Low levels of a linear potential with a Yukawa centre, bounded by tangent power laws

In the continuum in three dimensions, H = −∇² + V(r) (ħ = 1, mass ½), with V(r) = r − 4e^(−0.5r)/r. A level (n,ℓ) has n radial nodes and angular momentum ℓ. Bound (0,0), (0,1), (1,0), (0,3), (1,2), (0,4), (2,1), (1,3) and (3,0), with errors relative to each level's kinetic energy.

Bounds are rounded outwards (lower ones down, upper ones up). Errors and gaps come from the printed numbers.

Here V′ = 1 + 2(2 + r)e^(−0.5r)/r² is positive, and V″ = −(8 + 4r + r²)e^(−0.5r)/r³. If V is a convex function of h(r), each tangent c + a h lies below V and bounds every level from below, by min–max. Concavity gives upper bounds. Any contact radius t is valid. The tables round the best t, and give the tangent's a and c, the level in the potential a h, and the bound that results. Errors are measured from the middle of the node count's intervals, in the last table.

For h = −1/r, rV″ + 2V′ = 2 − e^(−0.5r) is positive, so V is convex in h. Then a = t² + (4 + 2t)e^(−0.5t) and c = 2t + 2e^(−0.5t). The Coulomb levels give E ≥ c − 0.25a²/N², with N = n + ℓ + 1. This is best where t³V′ = t³ + 2t(2 + t)e^(−0.5t) equals 2N².
level | N | t | a | c | level of a h | lower | error
(0,0) | 1 | 0.48 | 4.1321 | 2.533 | −4.269 | −1.74 | 3.4%
(0,1) | 2 | 1.46 | 5.4664 | 3.884 | −1.868 | 2.01 | 12%
(1,0) | 2 | 1.46 | 5.4664 | 3.884 | −1.868 | 2.01 | 24%
(0,3) | 4 | 2.9 | 10.71 | 6.269 | −1.792 | 4.47 | 13%
(1,2) | 4 | 2.9 | 10.71 | 6.269 | −1.792 | 4.47 | 34%
(0,4) | 5 | 3.5 | 14.16 | 7.348 | −2.005 | 5.34 | 12%
(2,1) | 4 | 2.9 | 10.71 | 6.269 | −1.792 | 4.47 | 48%
(1,3) | 5 | 3.5 | 14.16 | 7.348 | −2.005 | 5.34 | 31%
(3,0) | 4 | 2.9 | 10.71 | 6.269 | −1.792 | 4.47 | 56%

For h = r², rV″ − V′ = (−12/r² − 6/r − 1)e^(−0.5r) − 1 is negative, so V is concave in h. Then a = 0.5/t + (2 + t)e^(−0.5t)/t³ and c = 0.5t − (6 + t)e^(−0.5t)/t. The oscillator gives E ≤ c + M√a, with M = 4n + 2ℓ + 3. This is best where t³V′ = t³ + 2t(2 + t)e^(−0.5t) equals 0.5M².
level | M | t | a | c | level of a h | upper | error
(0,0) | 3 | 0.98 | 2.450 | −3.873 | 4.696 | 0.83 | 55%
(0,1) | 5 | 1.89 | 0.4885 | −0.678 | 3.495 | 2.82 | 28%
(1,0) | 7 | 2.6 | 0.2636 | 0.399 | 3.594 | 4.00 | 61%
(0,3) | 9 | 3.2 | 0.1883 | 1.020 | 3.905 | 4.93 | 10%
(1,2) | 11 | 3.8 | 0.1474 | 1.514 | 4.223 | 5.74 | 24%
(0,4) | 11 | 3.8 | 0.1474 | 1.514 | 4.223 | 5.74 | 7.2%
(2,1) | 13 | 4.3 | 0.12551 | 1.871 | 4.606 | 6.48 | 34%
(1,3) | 13 | 4.3 | 0.12551 | 1.871 | 4.606 | 6.48 | 18%
(3,0) | 15 | 4.7 | 0.11254 | 2.133 | 5.032 | 7.17 | 45%

For h = r, V″ = −(8 + 4r + r²)e^(−0.5r)/r³ is negative, so V is concave in h. Then a = 1 + 2(2 + t)e^(−0.5t)/t² and c = (−8/t − 2)e^(−0.5t). By scaling, E ≤ c + ε a^(2/3), where ε is a node-count bound for −∇² + r.
level | ε | t | a | c | level of a h | upper | error
(0,0) | 2.3382 | 0.85 | 6.1578 | −7.461 | 7.855 | 0.40 | 45%
(0,1) | 3.3613 | 1.79 | 1.9667 | −2.643 | 5.276 | 2.64 | 19%
(1,0) | 4.088 | 2.4 | 1.4602 | −1.606 | 5.262 | 3.66 | 47%
(0,3) | 5.051 | 3.2 | 1.20505 | −0.9085 | 5.7198 | 4.812 | 4.1%
(1,2) | 5.6298 | 3.6 | 1.143 | −0.698 | 6.154 | 5.46 | 11%
(0,4) | 5.7945 | 3.7 | 1.13094 | −0.6544 | 6.2899 | 5.636 | 2.3%
(2,1) | 6.2077 | 4 | 1.1015 | −0.541 | 6.621 | 6.08 | 18%
(1,3) | 6.3322 | 4.1 | 1.0934 | −0.509 | 6.721 | 6.22 | 6.7%
(3,0) | 6.7868 | 4.4 | 1.07326 | −0.423 | 7.114 | 6.70 | 27%

A validated node count gives the true levels. They are shown with the gap between the best bounds above, the uncertified kinetic energy and mean radius, and the local power 1 + rV″/V′ there:
level | E between | envelope gap | ⟨T⟩ | ⟨r⟩ | power
(0,0) | −1.588 and −1.587 | 48% | 4.43 | 0.702 | −0.85
(0,1) | 2.258 and 2.259 | 31% | 2.03 | 1.69 | −0.26
(1,0) | 2.576 and 2.577 | 71% | 2.32 | 2.06 | −0.02
(0,3) | 4.7306 and 4.7307 | 17% | 1.97 | 3.12 | 0.47
(1,2) | 5.213 and 5.214 | 45% | 2.20 | 3.48 | 0.57
(0,4) | 5.5864 and 5.5865 | 14% | 2.13 | 3.68 | 0.62
(2,1) | 5.647 and 5.648 | 66% | 2.44 | 3.83 | 0.66
(1,3) | 6.064 and 6.065 | 38% | 2.33 | 4.02 | 0.70
(3,0) | 5.964 and 5.965 | 83% | 2.68 | 4.13 | 0.72

Of the eight steps between these levels in order of energy, the envelopes prove (0,0) < (0,1) and (1,0) < (0,3). Convexity in −1/r itself (Baumgartner–Grosse–Martin) puts (1,0) above (0,1), (1,2) above (0,3), (2,1) above (1,2), (1,3) above (0,4) and (3,0) above (2,1), in fact by 0.32, 0.48, 0.43, 0.48 and 0.32. Concavity in r² puts (1,2) below (0,4) and (2,1) below (1,3), in fact by 0.37 and 0.42.